Effective mass along ∇z from the ground state's density, in a face-centred orthorhombic lattice with space group Fdd2

In the infinite continuum, H = −∇² + (∇²√ρ)/√ρ has ground state √ρ, where

ρ = 1 + 0.15 C₁ + 0.7 C₂
C₁ = cos(x + y) cos z + cos(x − y) sin z
C₂ = cos 2x cos 2z

The coordinates are the phases of the reciprocal basis vectors, in which ∇² = ∂x² + 1.5∂y² + 0.5∂z². For small k along ∇z the lowest band is φ|k|². Bound φ = m/m*, which is also a mean-field condensate's superfluid fraction at this density.

Bounds are rounded outwards (lower ones down, upper ones up). Percentages come from the printed numbers.

For periodic u, the state √ρ exp(iκ(z + u)) has energy κ²J, where J = ⟨ρ|∇(z + u)|²⟩ is a mean over the cell. The best u is exact to order κ², so φ = min J/0.5. Subdividing the cell proves 0.14 ≤ ρ ≤ 1.86, so φ ≥ 0.14. By Cauchy–Schwarz, any conserved current also gives a lower bound. A uniform one gives φ ≥ 1/⟨1/ρ⟩ ≥ 0.82, and straight streamlines (Leggett) the mean of each line's harmonic mean, φ ≥ 0.83. At fixed z, ρ averages to 1, so no u(z) improves on φ ≤ 1.

Any u has a residual r = ∇·ρ∇(z + u), and correcting it would lower J by exactly ⟨r (−∇·ρ∇)⁻¹ r⟩. Replacing ρ there by its extremes puts the minimum between J − R/0.14 and J − R/1.86, where R = ⟨r (−∇²)⁻¹ r⟩. These eleven waves are needed, with −∇²f = tf:

wave | t | mean square
f₁ = cos(x + y) sin z − cos(x − y) cos z | 3 | 1/2
f₂ = cos 2x sin 2z | 6 | 1/4
f₃ = cos(x + y) cos z + cos(x − y) sin z | 3 | 1/2
f₄ = cos 2x cos 2z | 6 | 1/4
f₅ = cos(x + y) cos 3z − cos(x − y) sin 3z | 7 | 1/2
f₆ = cos 2y cos 2z | 8 | 1/4
f₇ = sin 4z | 8 | 1/2
f₈ = cos(3x + y) sin z + cos(3x − y) cos z | 11 | 1/2
f₉ = sin 2x sin 2y sin 2z | 12 | 1/8
f₁₀ = cos(3x + y) sin 3z − cos(3x − y) cos 3z | 15 | 1/2
f₁₁ = cos 4x sin 4z | 24 | 1/4

∇z·∇C₁ = −0.5 f₁ and ∇z·∇C₂ = −f₂. So u = 0 has r = −0.075 f₁ − 0.7 f₂ and R = 0.075²×(1/2)/3 + 0.7²×(1/4)/6 ≈ 0.021354, giving 0.694 ≤ φ ≤ 0.978, which gains nothing from below. Next vary u in f₁ and f₂.

−∇·(C₁∇f₁) = −(3/2) f₄ − 2 f₆ − 3 f₉
−∇·(C₂∇f₁) = −(1/2) f₅ − f₈ + (3/2) f₁₀
−∇·(C₁∇f₂) = (3/4) f₃ − (5/4) f₅ + (7/4) f₈ + (9/4) f₁₀
−∇·(C₂∇f₂) = f₇ + 3 f₁₁

With coefficients c₁ and c₂, J = 0.5 + 0.075 c₁ + 0.35 c₂ + 1.5 c₁² + 1.5 c₂². Near its minimum, u = −0.02 f₁ − 0.12 f₂ has J ≈ 0.4787 and
r = −0.015 f₁ + 0.02 f₂ + 0.0135 f₃ − 0.0045 f₄ − 0.0295 f₅ − 0.006 f₆ + 0.084 f₇ + 0.0175 f₈ − 0.009 f₉ + 0.0615 f₁₀ + 0.252 f₁₁.
Then R ≈ 0.00139 (its largest parts being 48% from f₁₁, 32% from f₇ and 9.1% from f₁₀), so 0.937 ≤ φ ≤ 0.956. The best u has the symmetry of ∇z·∇ρ, and all such waves up to a cutoff give:

symmetrized waves in u | J/0.5 ≤ | φ ≥ | φ ≤ | width/(1 − φ) | time
4 with t ≤ 6 | 0.958 | 0.939 | 0.956 | 37% | 1 ms
10 with t ≤ 8 | 0.957 | 0.944 | 0.956 | 26% | 0.7 ms
24 with t ≤ 18 | 0.9559 | 0.9457 | 0.9551 | 20% | 1 ms
55 with t ≤ 30 | 0.9543 | 0.9531 | 0.9542 | 2.4% | 1 ms
123 with t ≤ 54 | 0.95406 | 0.95390 | 0.95405 | 0.33% | 3 ms
274 with t ≤ 92 | 0.954030 | 0.953986 | 0.954027 | 0.089% | 14 ms
517 with t ≤ 142 | 0.9540215 | 0.9540164 | 0.9540212 | 0.010% | 42 ms

So 1.0481947 ≤ m*/m ≤ 1.0482001. Second order in ρ − 1 gives 1 − 0.021354/0.5, which is provably too high, by about 7.1% of 1 − φ. Along ∇x, φ lies in [0.9052, 0.9054], so that direction is heavier. Along ∇y, φ lies in [0.9940, 0.9941], so that direction is lighter.

Changing the modulation gives:

ρ | second order | certified φ
1 + 0.075 C₁ + 0.35 C₂ | 0.9893 | [0.9891, 0.9892]
1 + 0.7 C₂ | 0.9592 | [0.9566, 0.9567]
1 + 0.15 C₁ | 0.9981 | [0.9981, 0.9982]